20 strictly correlated electrons in a dome-shaped dot with a dome-shaped core

In the continuous plane, 20 electrons have a density ρ that is the sum of a part ∝ (1 − r²/4) for r < 2, holding 3, and a part ∝ (1 − r²/36) for r < 6, holding 17. Pairs at distance d repel with w = 1/√(d² + 1). V is the least mean repulsion of any plan, a joint distribution of the 20 positions with density ρ.

Bounds on V are rounded outwards (lower ones down, upper ones up), and percentages come from the printed numbers.

A first bound uses only ∫r²ρ = 3·(4/3) + 17·12 = 208. As Σ_{i<j} d² = 20Σ|r_i|² − |Σr_i|², the mean d² of the 190 pairs is at most (2/19)·208 ≈ 21.9, and since w is falling and convex in d², V is at least 190 times w at that d²: V ≥ 39.7.

Upper bounds. The mean number N(r) within r is 1, 2, … at r = 0.651, 0.939, 1.18, 1.40, 1.61, 1.85, 2.13, 2.40, 2.65, 2.90, 3.13, 3.36, 3.59, 3.82, 4.06, 4.31, 4.57, 4.86, 5.22. Cut ρ into 2000 thin annuli of equal weight, deal them into 100 equally likely configurations, optimize each one's angles and rotate it at random. Placing electrons at N(r) = t, 1 + t, 2 + t, … for 0 < t < 1 gives V ≤ 52.2779, the zigzag t, 2 − t, 2 + t, 4 − t, 4 + t, … gives 52.2380, and annealing the deal gives 52.2252 (10 s).

Lower bounds. Suppose w ≥ g = u(r) + u(r′) + Σ_{l≤L} K_l(r, r′) cos lθ at all radii and mutual angles θ, where each kernel K_l is positive semidefinite. Summed over all pairs and self-pairs, its term is a sum of squared multipole moments, which average at least those of ρ (zero for l > 0). So V ≥ 19∫ρu + ½∬ρρK₀ − ½Σ∫ρK_l(r, r). A semidefinite program finds g in 20 radial splines, and interval arithmetic checks it everywhere, lowering it slightly where needed. Gaps to the best plan are relative to its repulsion:
L | unknowns | V ≥ | gap | time | g at r = r′ = 2.9
0 | 210 | 37.3601 | 28% | 5 s | 0.170
1 | 420 | 46.8453 | 10% | 5 s | 0.236 + 0.098 cos θ
2 | 630 | 50.0699 | 4.1% | 7 s | 0.272 + 0.148 cos θ + 0.046 cos 2θ
3 | 840 | 51.3445 | 1.7% | 9 s | 0.294 + 0.179 cos θ + 0.070 cos 2θ + 0.023 cos 3θ
4 | 1050 | 51.8706 | 0.68% | 10 s | 0.307 + 0.198 cos θ + 0.086 cos 2θ + 0.036 cos 3θ + 0.011 cos 4θ
6 | 1470 | 52.1685 | 0.11% | 16 s | 0.319 + 0.218 cos θ + 0.102 cos 2θ + 0.049 cos 3θ + 0.022 cos 4θ + 0.009 cos 5θ + 0.003 cos 6θ
8 | 1890 | 52.1975 | 0.053% | 23 s | 0.322 + 0.223 cos θ + 0.107 cos 2θ + 0.053 cos 3θ + 0.025 cos 4θ + 0.011 cos 5θ + 0.004 cos 6θ + 0.001 cos 7θ
12 | 2730 | 52.1988 | 0.051% | 40 s | 0.322 + 0.223 cos θ + 0.106 cos 2θ + 0.052 cos 3θ + 0.025 cos 4θ + 0.011 cos 5θ + 0.004 cos 6θ + 0.001 cos 7θ
Terms of g under 0.0005 in size are left out.

So 52.1988 ≤ V ≤ 52.2252. What follows is uncertified.

The bound's derivative approximates the Kantorovich potential v = δV/δρ; a trap −v would balance the repulsion. The last three columns are averages over the best plan, for an electron at r and for the count within r:
r | N(r) | ρ | v − v(5.7) | outward force | distance to nearest neighbour | count's variance
0.29 | 0.20 | 0.77 | 4.09 | 0.22 | 1.2 | 0.2
0.5 | 0.60 | 0.75 | 4.03 | 0.35 | 1.2 | 0.2
1.1 | 2.66 | 0.62 | 3.70 | 0.71 | 1.2 | 0.3
1.6 | 4.94 | 0.45 | 3.31 | 0.86 | 1.3 | 1.0
2.1 | 6.91 | 0.26 | 2.86 | 0.89 | 1.5 | 0.9
2.6 | 8.79 | 0.24 | 2.42 | 0.89 | 1.7 | 0.7
3.1 | 10.86 | 0.22 | 1.98 | 0.88 | 1.9 | 0.4
3.6 | 13.04 | 0.19 | 1.54 | 0.86 | 2.1 | 0.4
4.1 | 15.17 | 0.16 | 1.12 | 0.82 | 2.2 | 0.9
4.7 | 17.46 | 0.12 | 0.653 | 0.72 | 2.5 | 0.8
5.4 | 19.39 | 0.057 | 0.182 | 0.61 | 2.8 | 0.3
5.7 | 19.84 | 0.029 | 0 | 0.56 | 3.0 | 0.1

How closely the rounded series for g follow w at r = r′ = 2.9 (rounded and not yet lowered, they can slightly exceed it):
θ | w | L = 1 | L = 2 | L = 4 | L = 12
15° | 0.797 | 0.331 | 0.455 | 0.604 | 0.681
30° | 0.554 | 0.321 | 0.423 | 0.516 | 0.541
45° | 0.411 | 0.305 | 0.377 | 0.411 | 0.411
60° | 0.326 | 0.285 | 0.323 | 0.322 | 0.326
75° | 0.273 | 0.261 | 0.270 | 0.264 | 0.273
90° | 0.237 | 0.236 | 0.226 | 0.232 | 0.237
105° | 0.212 | 0.211 | 0.194 | 0.212 | 0.212
120° | 0.195 | 0.187 | 0.175 | 0.196 | 0.195
150° | 0.176 | 0.151 | 0.167 | 0.173 | 0.176
180° | 0.170 | 0.138 | 0.170 | 0.170 | 0.170

Each program's dual is a relaxed pair distribution. In any plan 20 + 2⟨Σ_{i<j} cos lθ⟩ is a mean square, but these distributions need to keep it nonnegative only for l ≤ L:
l | L = 1 | L = 2 | L = 4 | L = 12 | plan
1 | 0.1 | 0.2 | 0.1 | 0.2 | 0.2
2 | −352 | 0.3 | 0.5 | 0.3 | 0.3
3 | 77 | −337 | 2.4 | 2.2 | 1.3
4 | 371 | 92 | 1.0 | 4 | 4
5 | −69 | 52 | −262 | 1.3 | 3
6 | −301 | 331 | 121 | 22 | 19